Consistent marginals for the spin-(3/2, ½) XX bond-alternating chain with single-ion anisotropy and rhombic anisotropy

Each cell n ∈ ℤ has spins aₙ and bₙ of lengths 3/2 and ½ (ħ = 1), and

H = Σₙ [aˣₙbˣₙ + aʸₙbʸₙ + 0.25 (bˣₙaˣₙ₊₁ + bʸₙaʸₙ₊₁) + 2 (aᶻₙ)² − 0.1 [(aˣₙ)² − (aʸₙ)²]].

Bound the ground-state energy per cell, e, by requiring a cluster's density matrix to look translation invariant.

Gaps and percentages come from the printed, rounded numbers, unless stated otherwise.

On the consecutive sites a₁, b₁, a₂, b₂, a₃ (written a₁…a₃), sharing each term equally among its copies gives

K = (1/2) (aˣ₁bˣ₁ + aʸ₁bʸ₁ + aˣ₂bˣ₂ + aʸ₂bʸ₂) + (1/8) (bˣ₁aˣ₂ + bʸ₁aʸ₂ + bˣ₂aˣ₃ + bʸ₂aʸ₃) + (2/3) [(aᶻ₁)² + (aᶻ₂)² + (aᶻ₃)²] − (1/30) [(aˣ₁)² − (aʸ₁)² + (aˣ₂)² − (aʸ₂)² + (aˣ₃)² − (aʸ₃)²],

whose translates add up to H. The sectors of K begin at −0.54456 for even parity of the number of steps down from all spins up and −0.54456 for odd. So e ≥ −0.54456 (bounds are verified and rounded outwards). Averaged over translations, the true state has the same reduced density matrix (marginal) on a₁b₁a₂ and a₂b₂a₃, and minimizing ⟨K⟩ under that condition raises the bound to −0.53670. To see what matters, each row below requires one more operator to have the same mean on all its copies in the cluster. Each was picked for its gain and simplicity, from up to 13 tried at that step.

operator | copies' means in the previous optimal density matrix | e ≥ | part of the full gain so far | lost if only this row is dropped (from unrounded values)
aᶻₙbᶻₙ | −0.239, −0.220 | −0.54060 | 50% | 27%
(aᶻₙ)² | 0.256, 0.266, 0.257 | −0.53934 | 66% | 37%
(aˣₙ)² − (aʸₙ)² | 0.20, 0.08, 0.19 | −0.53726 | 93% | 10%
bˣₙaˣₙ₊₁ + bʸₙaʸₙ₊₁ | −0.250, −0.274 | −0.53711 | 95% | 2%
aˣₙbˣₙ | −0.524, −0.522 | −0.53704 | 96% | 0.4%
aˣₙaˣₙ₊₁ | 0.377, 0.366 | −0.53703 | 96% | 0.8%
aʸₙaʸₙ₊₁ | 0.236, 0.219 | −0.53697 | 97% | 0.7%

The multipliers of these conditions add terms that cancel between translates. Rounded, they give the certificate

K′ = 0.5 (aˣ₁bˣ₁ + aʸ₁bʸ₁) + 0.5 (aˣ₂bˣ₂ + aʸ₂bʸ₂) + 0.15 (bˣ₁aˣ₂ + bʸ₁aʸ₂) + 0.1 (bˣ₂aˣ₃ + bʸ₂aʸ₃) + 0.29 (aᶻ₁)² + 1.37 (aᶻ₂)² + 0.34 (aᶻ₃)² − 0.02 [(aˣ₁)² − (aʸ₁)²] − 0.07 [(aˣ₂)² − (aʸ₂)²] − 0.01 [(aˣ₃)² − (aʸ₃)²] − 0.44 aᶻ₁bᶻ₁ + 0.44 aᶻ₂bᶻ₂ − 0.05 aˣ₁bˣ₁ + 0.05 aˣ₂bˣ₂ + 0.01 aˣ₁aˣ₂ − 0.01 aˣ₂aˣ₃ + 0.01 aʸ₁aʸ₂ − 0.01 aʸ₂aʸ₃.

The sectors of K′ begin at −0.53731 for even parity and −0.53731 for odd. So e ≥ −0.53731. The last row's −0.53697 uses the multipliers before rounding, and the full −0.53670 uses all the conditions, in separate certificates.

Matrix-product states of bond dimension χ give e ≤ −0.520 (χ = 2), −0.5328 (χ = 4) and −0.5329 (χ = 8 to 32). The best product state found has −0.2329, so the correlation energy is about 0.3000. The table's three lower bounds impose no condition, equal means for the terms of H, and equal marginals. The gap from the third to −0.5329 is given relative to the correlation energy.

best cluster tried of each length | states | no condition | terms of H | marginals | gap | time
a₁b₁a₂ | 32 | −0.555 | −0.555 | −0.555 | 7.4% | 0.04 s
a₁…b₂ | 64 | −0.558 | −0.554 | −0.554 | 7.0% | 0.05 s
a₁…a₃ | 256 | −0.54456 | −0.5370 | −0.53670 | 1.3% | 0.6 s
a₁…b₃ | 512 | −0.546 | −0.53695 | −0.5367 | 1.3% | 4 s

Hence −0.5367 ≤ e ≤ −0.5329. The lower bound comes from the marginals on a₁…b₃, by a separate certificate that is not printed. On a₁…b₃, operators outside H close 6% of the gap left at −0.53695.

uncertified mean | optimum on 5 spins | on 6 | trial state
aˣₙbˣₙ + aʸₙbʸₙ | −0.976 | −0.976 | −0.981
bˣₙaˣₙ₊₁ + bʸₙaʸₙ₊₁ | −0.257 | −0.257 | −0.215
(aᶻₙ)² | 0.258 | 0.258 | 0.257
(aˣₙ)² − (aʸₙ)² | 0.129 | 0.129 | 0.126
aᶻₙbᶻₙ | −0.232 | −0.232 | −0.236
aˣₙbˣₙ | −0.522 | −0.522 | −0.523
aˣₙaˣₙ₊₁ | 0.363 | 0.363 | 0.293
aʸₙaʸₙ₊₁ | 0.226 | 0.226 | 0.191

The optimum has entropy 1.00 bits on a₁…a₃ but 1.14 on a₁b₁a₂, a drop that no translation-invariant state can have. On a₁…b₃ the drop is 0.28 bits.

With coefficient g on O = (aˣₙ)² − (aʸₙ)², equal marginals within a₁…a₃ and freshly optimized trial states with χ ≤ 16 give:

g | e ≥ | e ≤ | product state | gap | ⟨O⟩ at the optimum | in the trial state
−0.05 | −0.5319 | −0.5282 | −0.2087 | 1.2% | 0.065 | 0.063
−0.1 | −0.53670 | −0.5329 | −0.2329 | 1.3% | 0.129 | 0.126
−0.15 | −0.5448 | −0.5408 | −0.2598 | 1.4% | 0.194 | 0.189
−0.2 | −0.5561 | −0.5518 | −0.2895 | 1.6% | 0.257 | 0.251
−0.3 | −0.5881 | −0.5831 | −0.3567 | 2.2% | 0.382 | 0.373